Density-matrix bounds for H₂SiPH as it twists about Si–P, (6e, 6o)

The model geometry is planar Cs, with these bond lengths in Å: Si–P 2.07; Si–H1 1.49; Si–H2 1.49; P–H3 1.43. Angles: H1–Si–P 122°, H2–Si–P 127°, H3–P–Si 91°. Dihedral: H1–Si–P–H3 180°. From there the two halves turn rigidly about Si–P, until the dihedral H1–Si–P–H3 is θ = 180°, 160°, 140°, 125°, 110°, 100° and 90°. At each point H is the Coulomb Hamiltonian of 6 electrons in the 6 natural orbitals of a singlet CASSCF/def2-SVP solution, with 13 inner orbitals kept full. This finite model is defined by its integrals in double precision, and its lower bounds say nothing about the continuum.

Orbitals at 180° (main atomic weights):
1: σ(P–H3); P 3p 52%, H3 1s 34%
2: σ(Si–P); P 3p 51%, Si 3p 18%
3: π(Si–P); P 3p 59%, Si 3p 40%
4: π*(Si–P); Si 3p 58%, P 3p 40%
5: σ*(Si–P); P 3p 43%, Si 3s 25%
6: σ*(P–H3); H3 1s 41%, P 3p 34%

E(θ) is H's lowest singlet eigenvalue, in millihartree (mEh) from −631.171 hartree. The correlation energy will mean its depth below the restricted Hartree–Fock solution of H that is reached from Φ, the closed-shell determinant of these orbitals with most weight in that state. How do the lower bounds hold up along this path, and do MP2 or coupled cluster fall below them?

Energy bounds are rounded outwards (lower ones down, upper ones up), and MP2, CCSD and CCSD(T) energies towards E. The bounds' gaps, and the percentages that follow, come from the printed numbers.

⟨H⟩ is linear in the one- and two-electron density matrices (the moments), so its minimum under conditions that every state obeys is a lower bound, here certified in interval arithmetic. The minimizing moments are called the optimum. With annihilators a, occupations n = a†a and their total N, ⟨B†B⟩ ≥ 0 for any linear combination B of monomials aa (D), a†a† (Q) or a†a (G). For aaa (T1) or a†aa (T2), the three-electron terms cancel in ⟨B†B + BB†⟩ ≥ 0. The moments are spin-invariant, and obey the sum rules ⟨X(N − 6)⟩ = ⟨XS_z⟩ = 0 for X = 1 or a†a.

Full CI gives the trial state Ψ, which is numerically exact, so the gaps below are the lower bounds' own slack.
θ | natural occupations | weight of Φ | correlation energy | E ≤
180° | 1.98 1.97 1.91 0.09 0.03 0.02 | 0.93 | 56.0 | −56.057
160° | 1.98 1.97 1.91 0.09 0.03 0.02 | 0.93 | 56.4 | −52.229
140° | 1.98 1.97 1.91 0.10 0.03 0.02 | 0.93 | 57.3 | −41.016
125° | 1.98 1.97 1.90 0.10 0.03 0.02 | 0.93 | 57.9 | −28.305
110° | 1.97 1.97 1.91 0.09 0.03 0.02 | 0.93 | 57.3 | −12.873
100° | 1.97 1.97 1.93 0.07 0.03 0.02 | 0.94 | 54.9 | −2.388
90° | 1.98 1.98 1.95 0.05 0.03 0.02 | 0.95 | 51.4 | 3.683

Lower bounds, with each gap as a share of the correlation energy:
θ | DQ | DQG | DQG+T1 | DQG+T1+T2
180° | −175.4 (213%) | −59.38 (5.9%) | −56.727 (1.2%) | −56.159 (0.18%)
160° | −172.8 (214%) | −55.62 (6.0%) | −52.920 (1.2%) | −52.331 (0.18%)
140° | −164.7 (216%) | −44.68 (6.4%) | −41.770 (1.3%) | −41.122 (0.18%)
125° | −155.5 (220%) | −32.41 (7.1%) | −29.164 (1.5%) | −28.419 (0.20%)
110° | −146.2 (233%) | −17.93 (8.8%) | −13.969 (1.9%) | −13.009 (0.24%)
100° | −141.3 (253%) | −9.06 (12%) | −3.765 (2.5%) | −2.546 (0.29%)
90° | −124.4 (249%) | −4.06 (15%) | 2.213 (2.9%) | 3.547 (0.26%)
mean seconds | 0.1 | 0.2 | 0.4 | 2.1

Next is the DQG optimum, uncertified. An eigenvalue is the least value of a condition's mean square over B with coefficients of norm 1 (– if above −10⁻⁵).
θ | DQG gap | largest difference from Ψ's occupations | T1 eigenvalue | T2 eigenvalue | gap closed by T1
180° | 3.323 | 0.0060 | −0.0054 | −0.0069 | 80%
160° | 3.391 | 0.0062 | −0.0056 | −0.0073 | 80%
140° | 3.664 | 0.0066 | −0.0061 | −0.0085 | 79%
125° | 4.105 | 0.0065 | −0.0066 | −0.0097 | 79%
110° | 5.057 | 0.0062 | −0.0076 | −0.011 | 78%
100° | 6.672 | 0.0072 | −0.0093 | −0.013 | 79%
90° | 7.743 | 0.0091 | −0.0094 | −0.014 | 81%

At 180°, Ψ has the leading weights |222000⟩ 0.932, |220200⟩ 0.034, |211110⟩ 0.011 (digits are occupations of that point's natural orbitals, in order). The DQG optimum violates T1, for example on orbitals 2 [σ(Si–P)], 3 [π(Si–P)], 4 [π*(Si–P)] and 5 [σ*(Si–P)]. Take B₁ = a₅↑a₄↑a₂↓ and B₂ = a₄↓a₄↑a₃↑ (braces are anticommutators).
rounded mean of | Ψ | DQG
{B₁†, B₁} = n₂↓n₄↑n₅↑ + (1−n₂↓)(1−n₄↑)(1−n₅↑) = 1 − n₂↓ − n₄↑ − n₅↑ + n₂↓n₄↑ + n₂↓n₅↑ + n₄↑n₅↑ | 0.0049 | 0.0033
{B₂†, B₂} = n₃↑n₄↑n₄↓ + (1−n₃↑)(1−n₄↑)(1−n₄↓) | 0.0011 | −0.0002
{B₁†, B₂} = [n₄↑ + (1−n₄↑)]a†₂↓a†₅↑a₄↓a₃↑ = a†₂↓a†₅↑a₄↓a₃↑ | 0.0014 | 0.0022
The last column's −0.0002 for B₂ is already impossible, and the cross term makes it worse. For B = B₁ − 2B₂, ⟨B†B + BB†⟩ = 0.0033 − 4×0.0002 − 4×0.0022 = −0.0063, against 0.0037 in Ψ. Alone, this 2×2 block gives E ≥ −59.32, closing 1.8% of the gap.

That optimum also violates T2, for example on orbitals 2 [σ(Si–P)], 3 [π(Si–P)], 4 [π*(Si–P)] and 5 [σ*(Si–P)]. Take B₁ = a†₄↓a₅↑a₄↑ and B₂ = a†₂↓a₄↑a₃↑.
rounded mean of | Ψ | DQG
{B₁†, B₁} = n₄↑(1−n₄↓)n₅↑ + (1−n₄↑)n₄↓(1−n₅↑) = n₄↓ − n₄↑n₄↓ + n₄↑n₅↑ − n₄↓n₅↑ | 0.0034 | 0.0023
{B₂†, B₂} = (1−n₂↓)n₃↑n₄↑ + n₂↓(1−n₃↑)(1−n₄↑) | 0.0015 | 0.0001
{B₁†, B₂} = −[n₄↑ + (1−n₄↑)]a†₂↓a†₅↑a₄↓a₃↑ = −a†₂↓a†₅↑a₄↓a₃↑ | −0.0014 | −0.0022
In the last column the cross term's size exceeds the Cauchy–Schwarz limit √(0.0023×0.0001) = 0.0005. For B = B₁ + B₂, ⟨B†B + BB†⟩ = 0.0023 + 0.0001 − 2×0.0022 = −0.0020, against 0.0021 in Ψ. Alone, this 2×2 block gives E ≥ −59.35, closing 0.9% of the gap.

At 90°, where the DQG gap is largest in mEh, Ψ has the leading weights |222000⟩ 0.951, |220200⟩ 0.012, |211110⟩ 0.0083. The DQG optimum violates T1, for example on orbitals 3 [mixed], 4 [σ*(Si–P, P–H3)] and 6 [σ*(P–H3)]. Take B₁ = a₆↑a₄↓a₃↑ and B₂ = a₄↓a₄↑a₃↑.
rounded mean of | Ψ | DQG
{B₁†, B₁} = n₃↑n₄↓n₆↑ + (1−n₃↑)(1−n₄↓)(1−n₆↑) = 1 − n₃↑ − n₄↓ − n₆↑ + n₃↑n₄↓ + n₃↑n₆↑ + n₄↓n₆↑ | 0.0099 | 0.0031
{B₂†, B₂} = n₃↑n₄↑n₄↓ + (1−n₃↑)(1−n₄↑)(1−n₄↓) | 0.0082 | 0.0018
{B₁†, B₂} = −[n₃↑n₄↓ − (1−n₃↑)(1−n₄↓)]a†₆↑a₄↑ = (1 − n₃↑ − n₄↓)a†₆↑a₄↑ | −0.0048 | −0.0045
In the last column the cross term's size exceeds the Cauchy–Schwarz limit √(0.0031×0.0018) = 0.0024. For B = B₁ + B₂, ⟨B†B + BB†⟩ = 0.0031 + 0.0018 − 2×0.0045 = −0.0041, against 0.0085 in Ψ. Alone, this 2×2 block gives E ≥ −3.98, closing 1.0% of the gap.

That optimum also violates T2, for example on orbitals 2 [π(Si–P)], 3 [mixed], 4 [σ*(Si–P, P–H3)] and 5 [partly outer]. Take B₁ = a†₅↓a₄↓a₄↑ and B₂ = a†₂↓a₄↓a₃↑.
rounded mean of | Ψ | DQG
{B₁†, B₁} = n₄↑n₄↓(1−n₅↓) + (1−n₄↑)(1−n₄↓)n₅↓ = n₅↓ + n₄↑n₄↓ − n₄↑n₅↓ − n₄↓n₅↓ | 0.0233 | 0.0236
{B₂†, B₂} = (1−n₂↓)n₃↑n₄↓ + n₂↓(1−n₃↑)(1−n₄↓) | 0.0103 | 0.0013
{B₁†, B₂} = [n₄↓ + (1−n₄↓)]a†₂↓a†₄↑a₅↓a₃↑ = a†₂↓a†₄↑a₅↓a₃↑ | −0.0068 | −0.0086
In the last column the cross term's size exceeds the Cauchy–Schwarz limit √(0.0236×0.0013) = 0.0055. For B = B₁ + 2B₂, ⟨B†B + BB†⟩ = 0.0236 + 4×0.0013 − 4×0.0086 = −0.0056, against 0.0373 in Ψ. Alone, this 2×2 block gives E ≥ −4.03, closing 0.4% of the gap.

MP2, CCSD (iterated from the CISD amplitudes) and CCSD(T) are floating-point values for the same H, on the restricted Hartree–Fock solution that Φ relaxes to.
θ | HOMO–LUMO gap (hartree) | MP2 | CCSD | CCSD(T)
180° | 0.41 | −39.1 | −55.77 | −55.860
160° | 0.41 | −35.1 | −51.91 | −52.02
140° | 0.40 | −23.6 | −40.59 | −40.77
125° | 0.40 | −10.7 | −27.74 | −28.02
110° | 0.41 | 3.9 | −12.18 | −12.56
100° | 0.44 | 12.4 | −1.76 | −2.12
90° | 0.47 | 16.7 | 4.04 | 3.852
All the values shown lie above the upper bounds, and so above E.

One point's lower bound and another's upper bound enclose E(90°) − E(180°), which the trial energies put at 59.74.
conditions | at least | at most | width over that
DQG | −4.06 − (−56.057) = 51.997 | 3.683 − (−59.38) = 63.063 | 19%
DQG+T1 | 2.213 − (−56.057) = 58.27 | 3.683 − (−56.727) = 60.41 | 3.6%
DQG+T1+T2 | 3.547 − (−56.057) = 59.604 | 3.683 − (−56.159) = 59.842 | 0.40%
DQG proves that 180° is the lowest of these points in this orbital space, whereas DQ cannot rule out 160°, 140°, 125°, 110°, 100° or 90°.